The three lowest ³P° levels of Be²⁺, with the nucleus screened at κ = 0.06

Two electrons move in continuous space around a fixed nucleus of charge 4. In atomic units,
H = p₁²/2 + p₂²/2 − 4exp(−0.06r₁)/r₁ − 4exp(−0.06r₂)/r₂ + 1/r₁₂.
The ³P° sector has L = 1, odd parity and antisymmetry in the positions of 1 and 2. Its continuum starts at E∞, the screened 1s energy of Be³⁺. Enclose its lowest levels E₁ ≤ E₂ ≤ E₃, relative to the binding energies Bₖ = E∞ − Eₖ, taking the bound on E₄ from a homotopy.

Bounds and the final ranges are rounded outwards (lower ends down, upper ends up), but Ritz values along the path to the nearest. Gaps, shortfalls and margins come from the printed numbers, unless stated otherwise.

The start. Dropping 1/r₁₂ leaves H(0), two electrons in −4exp(−0.06r)/r. Counting nodes in interval arithmetic gives −7.7626735415 ≤ E∞ ≤ −7.7626735414. Every other orbital lies above −1.8, and twice that exceeds E∞, so below E∞ one electron stays in 1s. Screening raises a level by between 0 and 0.24:
orbital | Coulomb | screened ≥ | Coulomb + 0.24
2p | −2.000000 | −1.768750 | −1.760000
3p | −0.888889 | −0.669972 | −0.648889
4p | −0.500000 | −0.297010 | −0.260000
5p | −0.320000 | −0.135613 | −0.080000
6p | −0.222222 | −0.058281 | 0.017778
7p | −0.163265 | −0.020843 | 0.076735
8p | −0.125000 | −0.004512 | 0.115000
Adding E∞, the lowest ³P° levels of H(0) are at least −9.53143 (1s2p), −8.43265 (1s3p), −8.05969 (1s4p), −7.89829 (1s5p), −7.82096 (1s6p), −7.78352 (1s7p) and −7.76719 (1s8p).

The homotopy. H(t) = H(0) + t/r₁₂ increases with t, so a lower bound on a level holds for all later t. Each step picks a t at which level j is still under the known bound ρ on level j + 1, and bounds level j by Temple's inequality, Eⱼ ≥ ⟨H⟩ − σ²/(ρ − ⟨H⟩), for a function of 147 terms with variance σ². It starts from H(0)'s level 7, and rounds each bound down:
t | known | ⟨H(t)⟩ | σ² | new
0.29 | E₇ ≥ −7.76719 | −7.767712 | 2.03e-7 | E₆ ≥ −7.76811
0.64 | E₆ ≥ −7.76811 | −7.769207 | 1.39e-6 | E₅ ≥ −7.77048
1 | E₅ ≥ −7.77048 | −7.776911 | 4.90e-6 | E₄ ≥ −7.77768
So the index falls from 7 to 4, and that level's Ritz value at t = 1 is −7.77691.

The lowest Ritz values along the path, in the homotopy's space of 147 terms, with – for those above E∞:
t | E₁ | E₂ | E₃ | E₄ | E₅
0 | −9.53142 | −8.43264 | −8.05968 | −7.89828 | −7.82095
0.25 | −9.31077 | −8.33213 | −8.00366 | −7.86386 | −7.79897
0.5 | −9.09973 | −8.23711 | −7.95117 | −7.83205 | −7.77920
0.75 | −8.89882 | −8.14771 | −7.90232 | −7.80299 | –
1 | −8.70863 | −8.06413 | −7.85727 | −7.77691 | –

Temple and Lehmann. Take the bound on E₄ as ρ = −7.77768. No level lies between E₃ and ρ, so (H − E₃)(H + 7.77768) ≥ 0. Any ψ with ⟨H⟩ < −7.77768 and variance σ² then gives E₃ ≥ ⟨H⟩ − σ²/(−7.77768 − ⟨H⟩). Temple's bound uses the third Rayleigh–Ritz function, and Lehmann's the function that maximizes the right-hand side, among
ψ = [w₂P(Ω) + w₁P(Ω − 2)] exp(−4r₁ − 0.98r₂) + w₂P(Ω − 2) exp(−6r₁ − 6r₂) − (1 ↔ 2),
where wⱼ = xⱼ + iyⱼ, and each P(n) is any polynomial of degree n in r₁, r₂, r₁₂ (absent for n < 0). The table gives the Ritz upper bound, that function's variance, the two lower bounds, and the gap from Lehmann to Ritz.
Ω | terms | Ritz | σ² | Temple | Lehmann | gap/B₃ | seconds
1 | 4 | −0.295 | 27.9 | – | – | – | 0.04
2 | 12 | −7.7826 | 0.119 | −32 | −8.10 | 3.4 | 0.1
3 | 28 | −7.8454 | 0.0425 | −8.48 | −7.936 | 0.96 | 0.3
4 | 55 | −7.8555 | 0.00884 | −7.97 | −7.8637 | 0.087 | 0.6
5 | 96 | −7.8570 | 0.00184 | −7.881 | −7.8582 | 0.013 | 2
6 | 154 | −7.85724 | 2.95e-4 | −7.8610 | −7.85737 | 0.0014 | 3
Up to Ω = 1 the Ritz value exceeds −7.77768, so no lower bound is given. Interval arithmetic certifies −7.85737 ≤ E₃ ≤ −7.85724, and the upper bound gives the scale B₃ ≈ 0.09457.

A certificate of 10 terms:
ψ = (1 − 0.47r₂ + 0.047r₁₂ − 0.17r₂² − 0.016r₁₂² + 0.05r₂³ + 0.0025r₂r₁₂²) w₂ exp(−4r₁ − 0.98r₂) + (−0.049 + 0.02r₂) w₁ exp(−4r₁ − 0.98r₂) + (0.69r₁₂) w₂ exp(−6r₁ − 6r₂) − (1 ↔ 2)
has ⟨H⟩ ≈ −7.8444 and σ² ≈ 0.00722. Subtracting 0.00722/0.06672 gives E₃ ≥ −7.953, which is 1.0 B₃ short of the upper bound. Refitting without each term in turn, with unrounded coefficients, multiplies the shortfall by 1.6, 1.3, 1.1, 1.7, 1.2, 2.4, 1.2, 1.3, 1.2, 1.3.

What mattered for E₃. With the space at Ω = 5 restricted in one way at a time, the unrounded bounds lie this far from the unrounded Ritz value at Ω = 6, in units of B₃:
restriction | terms | Ritz above | Lehmann below
full space | 96 | 0.0023 | 0.0096
without exp(−6r₁ − 6r₂) | 76 | 0.0038 | 0.054
no r₁₂ in P | 41 | 0.0037 | 0.25
even powers of r₁₂ in P | 60 | 0.0026 | 0.16
P linear in r₁₂ | 68 | 0.0023 | 0.023
P quadratic in r₁₂ | 84 | 0.0023 | 0.010
only the factor w₂ | 76 | 0.0024 | 0.014

Level 2. The lower bound on E₃, rounded down, now serves as ρ = −7.858, with
ψ = [w₂P(Ω) + w₁P(Ω − 2)] exp(−4r₁ − 1.3r₂) + w₂P(Ω − 2) exp(−6r₁ − 6r₂) − (1 ↔ 2).
Ω | terms | Ritz | σ² | Temple | Lehmann | gap/B₂ | seconds
1 | 4 | −7.9966 | 0.0890 | −8.64 | −8.61 | 2.0 | 0.03
2 | 12 | −8.0564 | 0.0368 | −8.25 | −8.119 | 0.21 | 0.1
3 | 28 | −8.0636 | 0.00437 | −8.085 | −8.0698 | 0.021 | 0.3
4 | 55 | −8.06409 | 6.68e-4 | −8.0674 | −8.0652 | 0.0037 | 0.5
5 | 96 | −8.06413 | 6.60e-5 | −8.06446 | −8.06426 | 4.3e-4 | 2
6 | 154 | −8.0641326 | 5.91e-6 | −8.064162 | −8.064147 | 4.8e-5 | 4
At Ω = 2, by the unrounded values, Lehmann gives up about 0.0034 in ⟨H⟩ to cut σ² from 0.0368 to 0.0128. So −8.064147 ≤ E₂ ≤ −8.0641326, and the upper bound gives the scale B₂ ≈ 0.3015.

A certificate of 9 terms:
ψ = (1 − 0.47r₂ + 0.12r₁₂ − 0.017r₁r₂ + 0.02r₁r₁₂ − 0.039r₁₂² − 0.036r₂³ − 0.00083r₁r₂r₁₂ + 0.0051r₂r₁₂²) w₂ exp(−4r₁ − 1.3r₂) − (1 ↔ 2)
has ⟨H⟩ ≈ −8.0623 and σ² ≈ 0.00588. Subtracting 0.00588/0.2043 gives E₂ ≥ −8.092, which is 0.092 B₂ short of the upper bound. Refitted without each term in turn, the shortfall grows by factors of 7.6, 3.9, 2.3, 1.1, 1.1, 1.6, 12, 1.0, 1.2.

Where the slack in E₂ is. By quadrature, each range of the larger distance holds these shares of the Ritz function's probability and variance:
max(r₁, r₂) | probability at Ω = 5 | σ² at Ω = 2 | σ² at Ω = 5
below 0.1 | < 0.1% | 2.6% | 4.5%
0.1 to 0.7 | 2.0% | 65.3% | 52.7%
0.7 to 4 | 43.8% | 27.1% | 35.2%
4 to 10 | 54.1% | 5.0% | 6.9%
above 10 | 0.1% | < 0.1% | 0.7%

Level 1. The lower bound on E₂, rounded down, now serves as ρ = −8.065, with
ψ = [w₂P(Ω) + w₁P(Ω − 2)] exp(−4r₁ − 2.5r₂) + w₂P(Ω − 2) exp(−6r₁ − 6r₂) − (1 ↔ 2).
Ω | terms | Ritz | σ² | Temple | Lehmann | gap/B₁ | seconds
0 | 1 | −8.3347 | 1.31 | −13.2 | −13.2 | 5.1 | 0.02
1 | 4 | −8.6499 | 0.287 | −9.15 | −8.86 | 0.22 | 0.04
2 | 12 | −8.7025 | 0.0860 | −8.84 | −8.717 | 0.015 | 0.2
3 | 28 | −8.7081 | 0.0117 | −8.727 | −8.7094 | 0.0014 | 0.3
4 | 55 | −8.70860 | 9.73e-4 | −8.7102 | −8.70871 | 1.2e-4 | 0.6
5 | 96 | −8.70863606 | 7.98e-5 | −8.70877 | −8.708649 | 1.4e-5 | 2
6 | 154 | −8.708637776 | 4.91e-6 | −8.7086455 | −8.7086392 | 1.5e-6 | 4
At Ω = 2, by the unrounded values, Lehmann gives up about 0.0087 in ⟨H⟩ to cut σ² from 0.0860 to 0.0142. So −8.7086392 ≤ E₁ ≤ −8.708637776, and the upper bound gives the scale B₁ ≈ 0.9460.

A certificate of 8 terms:
ψ = (1 + 0.8r₂ + 0.24r₁₂ − 0.2r₁r₂ + 0.2r₁r₁₂ − 0.044r₁₂² + 0.38r₂³) w₂ exp(−4r₁ − 2.5r₂) + (0.03r₁₂) w₁ exp(−4r₁ − 2.5r₂) − (1 ↔ 2)
has ⟨H⟩ ≈ −8.70687 and σ² ≈ 0.00490. Subtracting 0.00490/0.64187 gives E₁ ≥ −8.7146, which is 0.0063 B₁ short of the upper bound. Refitted without each term in turn, the shortfall grows by factors of 74, 25, 4.8, 2.1, 2.2, 1.6, 25, 1.2.

Uncertified moments of three trial functions for E₁, where a cusp is the mean logarithmic slope of ψ at contact:
function | Ritz, Ω = 2 | Lehmann, Ω = 2 | Ritz, Ω = 6
⟨r₁⟩ = ⟨r₂⟩ | 0.9482 | 0.8980 | 0.9823
⟨r₁₂⟩ | 1.599 | 1.505 | 1.666
⟨1/r₁₂⟩ | 0.7557 | 0.7980 | 0.7384
cusp in r₁ (Kato's value: −4) | −4.015 | −4.001 | −4.000

What the starting level buys:
start at t = 0 | steps in t | E₄ ≥ | margin over E₃'s upper bound, in B₃
E₄ ≥ −7.89829 | none | −7.89829 | too low
E₅ ≥ −7.82096 | 0.575 | −7.82448 | 0.35
E₆ ≥ −7.78352 | 0.43, 0.895 | −7.78973 | 0.71
E₇ ≥ −7.76719 | 0.29, 0.64, 1 | −7.77768 | 0.84

What follows. One unit of energy is about 27.211 eV, and the approximate values come from the lower ends. The last 2 columns show how far each lower bound falls short of the best upper one, divided by that level's scale.
k | Bₖ | ≈ Bₖ in eV | H(0) | Lehmann
1 | 0.945964234 to 0.945965659 | 25.7 | 0.87 | 1.5e-6
2 | 0.3014590 to 0.3014735 | 8.20 | 1.2 | 4.8e-5
3 | 0.09456 to 0.09470 | 2.57 | 2.1 | 0.0014
The fourth ³P° level is bound by at most 0.016.